Certified bond orders and charges of p-quinone methide in the Hubbard model

The molecule is C₇H₆O, with the SMILES C=C1C=CC(=O)C=C1. Its eight heavy atoms, numbered in that order, have one π orbital each, and the eight bonds are 1–2–3–4–5–6, 7–8, 2–8 and 5–7. The Hamiltonian is H = −t Σ hᵢⱼ + Σ εᵢnᵢ + U Σ nᵢ↑nᵢ↓, where hᵢⱼ = Σσ (c†ᵢσ cⱼσ + h.c.) hops along a bond. Here t = 1 and U = 2, so energies are in units of t. The site energy εᵢ is −1 on oxygen 6, and 0 elsewhere.

Consider the lowest state of this finite lattice model with eight π electrons and total spin S = Sᶻ = 0, or the equal mixture if there are several. We bound its expectation values of 12 local operators X, such as h₃₄, n₆, n₁↑n₁↓ and S₃·S₄. A bond's order is ⟨hᵢⱼ⟩/2.

Bounds are rounded outwards (lower ones down, upper ones up, after a tiny safety margin that can shift even round values). Ratios and percentages come from the printed numbers.

The Hückel levels are −2.251, −1.686, −1, −0.724, 0.121, 1, 1.396 and 2.145, so eight free electrons close a shell below a gap of 0.845. Atom by atom, the frontier orbitals are (0.42, 0.30, −0.10, −0.38, −0.17, 0.63, −0.38, −0.10) at −0.724 and (0.71, −0.09, −0.35, 0.13, 0.34, −0.30, 0.13, −0.35) at 0.121. A Lanczos vector of spin 0 over 4900 determinants shows that the lowest singlet has ⟨H⟩ ≤ −7.7537, against −7.2103 for the best determinant found, a correlation energy of 0.5434. So that singlet's ⟨X⟩ lies between the least and greatest values over all moments that obey its ceiling on ⟨H⟩, make ⟨A†B⟩ a positive semidefinite matrix, and have ⟨A†Z⟩ = 0 for Z = Σnᵢ − 8 and the total Sᶻ and S⁺. They are also invariant under spin rotations and the symmetry (3↔8, 4↔7). A and B run over 1, cᵢσ, nᵢ, nᵢ↑nᵢ↓, cᵢ↑cᵢ↓ and the spins Sᵢ and the families below, together with adjoints, spin-rotated images and i ↔ j.

level | added | moments | ⟨H⟩ ≥ | room under the ceiling | room/correlation energy | seconds for all X
1 | nᵢ↓cᵢ↑ on the 8 atoms | 188 | −8.0773 | 0.3236 | 60% | 1.8
2 | Sᶻᵢcⱼ↑ + S⁻ᵢcⱼ↓ on the 8 bonds; Sᶻᵢcₖ↑ + S⁻ᵢcₖ↓ on the 10 pairs i, k two bonds apart | 655 | −7.8262 | 0.0725 | 13% | 12
3 | nᵢcⱼ↑ on the 8 bonds; c†ⱼ↓cᵢ↑cᵢ↓ on the 8 bonds; c†ᵢσ cⱼσ′ and cᵢσ cⱼσ′ on the 8 bonds | 1495 | −7.7910 | 0.0373 | 6.9% | 69
4 | stationarity conditions, ⟨[H, A†B]⟩ = 0, true of any eigenstate, for A and B of the form cᵢ↑ or nᵢ↓cᵢ↑ | 1495 | −7.7886 | 0.0349 | 6.4% | 71

Each end of each interval on ⟨X⟩ has its own verified certificate.

X | free electrons | level 1 | level 2 | level 3 | level 4 | symmetry-averaged trial state
h₁₂ | 1.425 | [0.48, 1.81] | [0.98, 1.63] | [1.097, 1.563] | [1.226, 1.465] | 1.379
h₂₃ | 0.958 | [0.47, 1.29] | [0.67, 1.10] | [0.731, 1.040] | [0.814, 0.957] | 0.876
h₃₄ | 1.551 | [0.91, 1.75] | [1.29, 1.66] | [1.350, 1.610] | [1.423, 1.549] | 1.506
h₄₅ | 1.034 | [0.46, 1.28] | [0.68, 1.09] | [0.744, 1.042] | [0.828, 0.957] | 0.887
h₅₆ | 1.135 | [0.56, 1.80] | [1.01, 1.60] | [1.116, 1.540] | [1.240, 1.442] | 1.367
h₃₄ − h₂₃ | 0.593 | [−0.25, 1.17] | [0.26, 0.93] | [0.351, 0.841] | [0.482, 0.720] | 0.630
n₅ | 0.820 | [0.56, 1.31] | [0.74, 1.10] | [0.788, 1.037] | [0.884, 0.940] | 0.907
n₆ | 1.678 | [0.84, 1.74] | [1.05, 1.49] | [1.106, 1.418] | [1.192, 1.333] | 1.263
n₁↑n₁↓ | 0.093 | [−0.01, 0.38] | [0.022, 0.214] | [0.041, 0.182] | [0.083, 0.130] | 0.105
n₆↑n₆↓ | 0.704 | [0.00, 0.75] | [0.13, 0.51] | [0.176, 0.448] | [0.242, 0.379] | 0.312
S₃·S₄ | −0.226 | [−0.64, 0.64] | [−0.440, −0.256] | [−0.416, −0.294] | [−0.382, −0.324] | −0.356
S₄·S₅ | −0.100 | [−0.61, 0.61] | [−0.203, −0.045] | [−0.179, −0.065] | [−0.155, −0.078] | −0.112

Level 2 proves that bond 3–4 has a higher order than 2–3, that the interaction lowers ⟨S₃·S₄⟩ and that atom 6 has a negative π charge. Level 4 proves that atom 5 has a positive π charge. No level proves that the interaction raises ⟨n₁↑n₁↓⟩, as in the trial state. Subtracting level 4's intervals of h₃₄ and h₂₃ would give [0.466, 0.735], 1.13 times as wide as bounding the difference itself. Stationarity narrows the intervals by 32% for S₄·S₅ up to 78% for n₅.

A worse trial state raises the ceiling. At level 3 the interval for h₂₃ then grows like this:

ceiling raised by | room | interval | width/√room
0 | 0.0373 | [0.731, 1.040] | 1.6
0.04 | 0.0773 | [0.656, 1.098] | 1.6
0.1 | 0.1373 | [0.572, 1.158] | 1.6
0.6 | 0.6373 | [0.165, 1.358] | 1.5

From the first row to the third, the width goes as the room to the power 0.49, near the ½ expected if the least energy at fixed ⟨X⟩ is quadratic in ⟨X⟩.